A few dressed operators in place of all of T1 and T2: 11 electrons in 7 orbitals of the radical O[N]O with its O3–H5 bond stretched to 2.45 Å

The radical H₂NO₂ (SMILES O[N]O, with its heavy atoms numbered from the left), with its O3–H5 bond stretched from 0.96 to 2.45 Å. We keep 11 electrons in 7 delocalized ROHF/6-31G orbitals of the doublet, named by their main parts, and freeze the other 14. Filled in the mean field: 1 = s(O3), 2 = sp(O1), 3 = p(O3) + p(O1), 4 = p(O3) − p(O1), 5 = σ(O3–H5). Half filled: 6 = p(N). Empty: 7 = σ*(O3–H5).

H = Σ h_pq E_pq + ½ Σ (pq|rs)(E_pq E_rs − δ_qr E_ps), where E_pq = a_p†a_q + b_p†b_q, and a and b annihilate up and down electrons. Our bounds are for this finite model, defined by these rounded integrals, with h_pq = h_qp, (pq|rs) = (qp|rs) = (rs|pq) and all others zero. Repulsion integrals under 10 were replaced by their mean field. All energies are in millihartree.
h11 = −5390, h22 = −4554, h33 = −4529, h44 = −4680, h55 = −4012, h66 = −3831, h77 = −3168, h12 = −24, h15 = 111, h17 = −96, h25 = −41, h27 = 13, h34 = −268, h36 = 199, h46 = 154, h57 = −1229
(11|11) = 844, (11|22) = 200, (11|33) = 401, (11|44) = 538, (11|55) = 551, (11|66) = 337, (11|77) = 400, (22|22) = 897, (22|33) = 492, (22|44) = 419, (22|55) = 185, (22|66) = 351, (22|77) = 162, (33|33) = 477, (33|44) = 471, (33|55) = 317, (33|66) = 414, (33|77) = 248, (44|44) = 524, (44|55) = 395, (44|66) = 371, (44|77) = 298, (55|55) = 484, (55|66) = 295, (55|77) = 428, (66|66) = 646, (66|77) = 239, (77|77) = 496
(13|13) = 43, (14|14) = 84, (15|15) = 88, (16|16) = 14, (17|17) = 47, (23|23) = 50, (24|24) = 41, (26|26) = 12, (34|34) = 227, (36|36) = 73, (45|45) = 15, (46|46) = 48, (57|57) = 200
(11|12) = 18, (11|15) = −24, (11|17) = 25, (11|25) = 25, (11|27) = 20, (11|34) = 236, (11|36) = −56, (11|46) = −117, (11|57) = 239, (22|12) = −19, (22|15) = −11, (22|25) = −25, (22|27) = −52, (22|34) = −235, (22|36) = −70, (22|46) = 100, (22|57) = 48, (33|15) = −16, (33|27) = −12, (33|34) = −50, (33|36) = −35, (33|46) = 18, (33|57) = 112, (44|15) = −16, (44|17) = 12, (44|34) = 49, (44|36) = −61, (44|46) = −29, (44|57) = 157, (55|12) = 13, (55|17) = 13, (55|25) = 16, (55|27) = 19, (55|34) = 146, (55|36) = −22, (55|46) = −68, (55|57) = 104, (66|36) = 107, (66|46) = 10, (66|57) = 85, (77|15) = 20, (77|17) = 13, (77|27) = 21, (77|34) = 95, (77|36) = −12, (77|46) = −44, (77|57) = −44
(12|34) = 15, (13|14) = 60, (13|16) = −24, (14|16) = −34, (15|17) = 61, (15|57) = −20, (17|34) = 13, (17|57) = 10, (23|24) = −45, (23|26) = −23, (24|26) = 21, (25|34) = 17, (25|57) = 14, (27|34) = 24, (27|46) = −11, (34|36) = 13, (34|46) = −101, (34|57) = 76, (35|45) = 11, (36|57) = −21, (45|47) = 11, (46|57) = −37

Can we bound the energy E of the lowest doublet to within 0.05 with a few well-chosen sums of cubic operators? The variational 2-RDM (two-electron reduced density matrix) lower bound, or bootstrap, is a semidefinite program. Its unknowns are the one- and two-body moments (expectation values), and it minimizes ⟨H⟩ under conditions that the true state meets. The moments that it finds, the minimizer, need not be those of any state. They can be taken real, and averaged over spin rotations and the changes of orbitals' signs that leave H unchanged. For an open shell, averaging over rotations makes the program smaller but the bound weaker. We start with the sum rules ⟨N⟩ = 11, ⟨E_pq N⟩ = 11⟨E_pq⟩ and ⟨S²⟩ = ¾, and with ⟨O†O⟩ ≥ 0 for every O that removes two electrons (the P condition), adds two (Q) or moves one (G). The three-index conditions T1 and T2 are large, so we impose them only on a few chosen operators, such as eigenvectors of their matrices at the current minimizer. Each can give a separate inequality, or a row of a small matrix, which covers their combinations too. At each step we try further conditions, shortlist them by their results, and from that list keep the cheapest that meets the target, or else the cheapest that gains at least three quarters as much as the best.

For orbital 1, say, α1 = a1†a1, β1 = b1†b1, α1′ = 1 − α1, n1 = E11, m1 = 2 − n1, q1 = n1 − 1, S1 is its spin, and s1 projects on single occupation. A configuration lists the number of electrons in each orbital. The upper bound comes from a trial state, here the lowest doublet eigenvector, at −28942.146. Its main configurations, with their weights rounded down, are 2222201 38.4%, 2221211 21.3%, 2212211 15.4%, 2222102 10.6%, 2221112 7.6%, 2212112 5.0%. Numbers are computed in floating point unless they are called proved. Proved bounds are rounded outwards. Unproved energies and gains can be off by 1 in their last digit, as we round them so that they add up. Working uses the printed numbers, an expectation value given without working uses the unrounded moments, and a 0 may be a small number rounded.

Step 1. P, Q and G give −28943.256, which leaves a gap of 1.110. We show a few of the moments, rounded, in units of 10⁻⁴. We mostly pick ones that differ a lot from the trial state's, or that a test below depends on.
moment | meaning | trial state | minimizer
s6 | p(N) singly occupied | 4949 | 5018
m4q6 | holes in orbital 4 times excess electrons in p(N) | 219 | 238
S3·S7 | spin correlation of orbital 3 and σ*(O3–H5) | −6 | −176
S4·S7 | spin correlation of orbital 4 and σ*(O3–H5) | −42 | −429
S6·S7 | spin correlation of p(N) and σ*(O3–H5) | 47 | 563
E75² | a pair from σ(O3–H5) to σ*(O3–H5) | 0 | −67
E64E75 | electrons from orbital 4 to p(N) and from σ(O3–H5) to σ*(O3–H5) | 2025 | 2268
Against the trial state, the minimizer changes the terms of H that move no electrons by −3.01. Among the others, it saves most on moving two electrons from orbital 4 and σ(O3–H5) to p(N) and σ*(O3–H5) (−1.79), then a pair from σ(O3–H5) to σ*(O3–H5) (−1.34).

Erdahl's T1 condition is ⟨O†O + OO†⟩ ≥ 0 for any sum O of products of three annihilators. The three-body terms cancel. T2 is like T1, but for products of a creator followed by two annihilators.
We count one eigenvector for each spin multiplet, and mark the quartets with a star. T1's lowest eigenvalues are −303, −46, −22, −20, −9.3, −6.0, −5.1, −2.8, −1.4. T2's lowest eigenvalues are −380, −313, −199*, −60, −56, −49*, −44, −36, −23. The lowest eigenvector of T2 begins 0.59 a6†a7b6 + 0.36 a6†b6a5 − 0.30 a6†b7a6 + 0.29 b6†b7b6 − 0.19 a4†a7b6. These terms carry 69% of its weight, and on their own give ⟨O†O + OO†⟩ = 833, so the small terms are what makes it negative.

To find the numbered tests, we scan thousands of simple three-index inequalities at the minimizer, and pick a few that it breaks, favouring short ones with a large estimated gain.

(1) This tests the amplitude for moving two electrons from orbital 4 to orbital 3 and p(N) with the T1 operators u = a3a6b6, v = a4a6b6 and w = a4b4a6, writing (u,v) for ⟨u†v + vu†⟩.
(u,u) = ⟨α3α6β6 + α3′α6′β6′⟩ = ⟨α3′ − α3′α6 − α3′β6 + α6β6⟩ = 1044 − 1044 − 33 + 140 = 107
(v,v) = ⟨α4α6β6 + α4′α6′β6′⟩ = ⟨α4′ − α4′α6 − α4′β6 + α6β6⟩ = 1548 − 1548 − 119 + 140 = 21
(w,w) = ⟨α4β4α6 + α4′β4′α6′⟩ = ⟨α6 + α4′β4′ − α4′α6 − β4′α6⟩ = 2649 + 102 − 1548 − 119 = 1084
(u,v) = ⟨−a4†a3 + a4†a3α6 + a4†a3β6⟩ = −(−1254) + (−1254) + (−54) = −54
(u,w) = ⟨−a3†b6†b4a4⟩ = −319
(v,w) = ⟨b6†b4α4′ − b6†b4α6⟩ = −379 − (−483) = 104
For O = 5u + 5v + w, (O,O) = 25(107) + 25(21) + 1084 + 50(−54) + 10(−319) + 10(104) = −566, which is impossible. The trial state gives 295.

T2′ extends T2 by letting each of its two squares add its own single annihilators, on any of the same orbitals, to O. Three sets in braces give the orbitals for each of O's three factors.
A condition's cost is its number of Lagrange multipliers: one for an equation or inequality, and r(r + 1)/2 for each spin block with r rows, which makes 3724 for P, Q and G. Its gain is the rise in the bound when we add it and solve again.
To search for good orbitals for a type of condition, we estimate the gains of many choices, solve with up to three of the most promising, and list the best. Other candidates may just take the orbitals of a numbered test. In all we solve with 13 conditions, and list 11.
condition | cost | gain
lowest T1 eigenvector | 1 | 0.067
lowest T2 eigenvector | 1 | 0.056
(1) with any coefficients | 6 | 0.094
7 lowest T1 eigenvectors as separate inequalities | 7 | 0.424
7 lowest T2 eigenvectors as separate inequalities | 7 | 0.230
11 lowest T1 eigenvectors as separate inequalities | 11 | 0.424
14 lowest T2 eigenvectors as separate inequalities | 14 | 0.260
7 lowest T2 eigenvectors as one matrix | 18 | 0.326
7 lowest T1 eigenvectors as one matrix | 28 | 0.492
T1 on {5,7}{5,7}{3,4,6,7} | 111 | 0.513
T2′ on the commutators [H, a_p] | 231 | 0.000
We keep the 7 lowest T1 eigenvectors as separate inequalities, and the gap falls to 0.686.

Step 2.
moment | meaning | trial state | minimizer
s6 | p(N) singly occupied | 4949 | 4976
S4·S7 | spin correlation of orbital 4 and σ*(O3–H5) | −42 | −163
S6·S7 | spin correlation of p(N) and σ*(O3–H5) | 47 | 178
E64E75 | electrons from orbital 4 to p(N) and from σ(O3–H5) to σ*(O3–H5) | 2025 | 2136
E74E76 | electrons from orbital 4 to σ*(O3–H5) and from p(N) to σ*(O3–H5) | −18 | −142

T1's lowest eigenvalues are −26, −23, −11, −7.9, −3.4, −1.6, −1.1. T2's lowest eigenvalues are −50, −33, −31, −30, −27, −17*, −13, −12, −8.4. The lowest eigenvector of T2 begins 0.55 a6†b7a7 + 0.34 a6†a7b5 − 0.32 a6†b7a5 − 0.20 a6†b6a6 − 0.20 a7†a7b6. These terms carry 60% of its weight, and on their own give ⟨O†O + OO†⟩ = 382.

(2) This tests the amplitude for moving an electron from orbital 3 to p(N) with the T1 operators u = a4a6b6, v = a3a4b6 and w = a6a7b7.
(u,u) = ⟨α4α6β6 + α4′α6′β6′⟩ = ⟨α4′ − α4′α6 − α4′β6 + α6β6⟩ = 34
(v,v) = ⟨α3α4β6 + α3′α4′β6′⟩ = ⟨β6 + α3′α4′ − α3′β6 − α4′β6⟩ = 2490
(w,w) = ⟨α6α7β7 + α6′α7′β7′⟩ = ⟨1 − α6 − α7 − β7 + α6α7 + α6β7 + α7β7⟩ = 720
(u,v) = ⟨a6†a3α4′ − a6†a3β6⟩ = 273
(u,w) = ⟨−a7†b7†b6a4⟩ = 71
(v,w) = 0
For O = 10u − v − w, (O,O) = 100(34) + 2490 + 720 − 20(273) − 20(71) + 2(0) = −270, which is impossible. The trial state gives 1124.

Braces limit O to some orbitals. Eigenvectors halfway to the trial state are taken at the mean of its moments and the minimizer's.
We solve with 12 conditions, and list 10.
condition | cost | gain
lowest T1 eigenvector | 1 | 0.044
(2) with any coefficients | 6 | 0.006
7 lowest T1 eigenvectors as separate inequalities | 7 | 0.052
7 lowest T2 eigenvectors as separate inequalities | 7 | 0.064
7 lowest T2 eigenvectors as one matrix | 22 | 0.066
7 lowest T2 eigenvectors halfway to the trial state as one matrix | 22 | 0.153
7 lowest T1 eigenvectors as one matrix | 28 | 0.099
T1 on {5,6,7} | 37 | 0.010
14 lowest T2 eigenvectors as one matrix | 72 | 0.106
7 lowest T1 eigenvectors in one matrix with those kept | 105 | 0.161
We keep the 7 lowest T2 eigenvectors halfway to the trial state as one matrix, and the gap falls to 0.533.

Step 3.
moment | meaning | trial state | minimizer
S4·S7 | spin correlation of orbital 4 and σ*(O3–H5) | −42 | −166
S5·S6 | spin correlation of σ(O3–H5) and p(N) | −1 | 23
S6·S7 | spin correlation of p(N) and σ*(O3–H5) | 47 | 176
E75 | an electron from σ(O3–H5) to σ*(O3–H5) | 4236 | 4240
E75² | a pair from σ(O3–H5) to σ*(O3–H5) | 0 | −19

T1's lowest eigenvalues are −13, −7.2, −1.9, −0.3. T2's lowest eigenvalues are −25, −14, −14, −14, −11, −9.5, −5.3, −4.9, −4.4. The lowest eigenvector of T2 begins 0.54 a6†b7a7 + 0.33 a6†a7b5 − 0.31 a6†b7a5 + 0.24 a7†a7b6 + 0.22 b7†b7b6. These terms carry 60% of its weight, and on their own give ⟨O†O + OO†⟩ = 1061.

condition | cost | gain
2 lowest T1 eigenvectors halfway to the trial state as one matrix | 3 | 0.177
4 lowest T1 eigenvectors as separate inequalities | 4 | 0.113
7 lowest T2 eigenvectors as separate inequalities | 7 | 0.133
4 lowest T1 eigenvectors as one matrix | 10 | 0.157
7 lowest T2 eigenvectors as one matrix | 28 | 0.141
4 lowest T1 eigenvectors in one matrix with those kept | 66 | 0.167
14 lowest T2 eigenvectors as one matrix | 81 | 0.169
7 lowest T2 eigenvectors in one matrix with those kept | 92 | 0.277
We keep the 7 lowest T2 eigenvectors in one matrix with those kept, and the gap falls to 0.256.

Step 4.
moment | meaning | trial state | minimizer
S3·S7 | spin correlation of orbital 3 and σ*(O3–H5) | −6 | 26
S4·S7 | spin correlation of orbital 4 and σ*(O3–H5) | −42 | −103
S6·S7 | spin correlation of p(N) and σ*(O3–H5) | 47 | 72
E75 | an electron from σ(O3–H5) to σ*(O3–H5) | 4236 | 4253
E75² | a pair from σ(O3–H5) to σ*(O3–H5) | 0 | −14
Against the trial state, the minimizer changes the terms of H that move no electrons by +0.699. Among the others, it saves most on moving an electron from σ(O3–H5) to σ*(O3–H5) (−0.653), then a pair from σ(O3–H5) to σ*(O3–H5) (−0.272), then two electrons from orbital 3 and σ(O3–H5) to orbital 4 and σ*(O3–H5) (−0.258).

T1's lowest eigenvalues are −5.3, −1.3, −0.6. T2's lowest eigenvalues are −5.3, −5.2*, −4.9, −3.6, −3.3, −3.0, −2.5*, −2.0, −1.9*.

condition | cost | gain
lowest T2 eigenvector | 1 | 0.007
3 lowest T1 eigenvectors as separate inequalities | 3 | 0.045
2 lowest T1 eigenvectors halfway to the trial state as one matrix | 3 | 0.046
3 lowest T1 eigenvectors as one matrix | 6 | 0.045
7 lowest T2 eigenvectors as separate inequalities | 7 | 0.073
7 lowest T2 eigenvectors as one matrix | 18 | 0.084
T2 on {3,4}†{7}{3,4} | 46 | 0.000
3 lowest T1 eigenvectors in one matrix with those kept | 55 | 0.046
7 lowest T2 eigenvectors in one matrix with those kept | 177 | 0.119
We keep the 7 lowest T2 eigenvectors in one matrix with those kept, and the gap falls to 0.137.

Step 5. The unit is now 10⁻⁵.
moment | meaning | trial state | minimizer
S4·S7 | spin correlation of orbital 4 and σ*(O3–H5) | −422 | −1103
S5·S6 | spin correlation of σ(O3–H5) and p(N) | −12 | 243
S6·S7 | spin correlation of p(N) and σ*(O3–H5) | 468 | 1150
E63² | a pair from orbital 3 to p(N) | −5884 | −5963
E75² | a pair from σ(O3–H5) to σ*(O3–H5) | 0 | −80

T1's lowest eigenvalue is −12. T2's lowest eigenvalues are −31, −21, −21, −19, −17*, −15, −14, −12, −12. The lowest eigenvector of T2 begins 0.39 a4†a7b4 + 0.33 a4†b6a5 + 0.25 a4†a7b3 + 0.23 a3†b6a5 − 0.21 a4†a6b5. These terms carry 42% of its weight, and on their own give ⟨O†O + OO†⟩ = 4230.

condition | cost | gain
lowest T1 eigenvector | 1 | 0.006
lowest T1 eigenvector halfway to the trial state | 1 | 0.005
lowest T2 eigenvector | 1 | 0.002
7 lowest T2 eigenvectors as separate inequalities | 7 | 0.021
7 lowest T2 eigenvectors as one matrix | 22 | 0.022
lowest T1 eigenvector in one matrix with those kept | 36 | 0.006
7 lowest T2 eigenvectors in one matrix with those kept | 310 | 0.035
We keep the 7 lowest T2 eigenvectors in one matrix with those kept, and the gap falls to 0.102.

Step 6.
moment | meaning | trial state | minimizer
S3·S7 | spin correlation of orbital 3 and σ*(O3–H5) | −57 | 16
S4·S7 | spin correlation of orbital 4 and σ*(O3–H5) | −422 | −692
S6·S7 | spin correlation of p(N) and σ*(O3–H5) | 468 | 670
E75² | a pair from σ(O3–H5) to σ*(O3–H5) | 0 | −69
E64E75 | electrons from orbital 4 to p(N) and from σ(O3–H5) to σ*(O3–H5) | 20253 | 20390

T1's lowest eigenvalues are −5.0, −2.8. T2's lowest eigenvalues are −20, −14, −9.0*, −8.9, −8.5, −8.3, −7.8*, −6.8, −5.6*. The lowest eigenvector of T2 begins 0.43 a6†a7b6 + 0.30 a6†b6a5 − 0.23 a4†a5b4 + 0.22 b6†b7b6 − 0.21 a6†b7a6. These terms carry 42% of its weight, and on their own give ⟨O†O + OO†⟩ = 7530.

condition | cost | gain
lowest T1 eigenvector | 1 | 0.001
2 lowest T1 eigenvectors as separate inequalities | 2 | 0.002
2 lowest T1 eigenvectors as one matrix | 3 | 0.002
7 lowest T2 eigenvectors as separate inequalities | 7 | 0.012
7 lowest T2 eigenvectors as one matrix | 18 | 0.018
7 lowest T2 eigenvectors halfway to the trial state as one matrix | 18 | 0.021
2 lowest T1 eigenvectors in one matrix with those kept | 45 | 0.002
7 lowest T2 eigenvectors in one matrix with those kept | 456 | 0.022
We keep the 7 lowest T2 eigenvectors halfway to the trial state as one matrix, and the gap falls to 0.081.

We stop here, at our limit of six steps.

These six additions cost 626, and fall short of the target. Leaving out each addition in turn would lose 0.000, 0.000, 0.000, 0.000, 0.041 and 0.021. For comparison, P, Q and G would leave 0.407 with all of T1 at a cost of 6958, or 0.012 with all of T2′ at a cost of 74781.

For the member of the multiplet with Sz = S, which S₊ annihilates, instead of the average over rotations, P, Q and G alone would cost 10675 and leave an energy gap of 0.072.

For the conditions that we kept, the Lagrange multipliers write H as a constant plus terms with nonnegative expectation values (a sum-of-squares certificate, too long to print). Rounding them and the trial state, checking in exact arithmetic and rounding the result outwards proves −28942.228 ≤ E ≤ −28942.146.
Evaluating the certificate in the trial state shows where the remaining gap is, rounded so as to add up: 0.022 in Q, 0.025 in G, 0.006 in step 4's addition, 0.023 in step 5's addition and 0.005 in step 6's addition. The other conditions have under 0.001 each.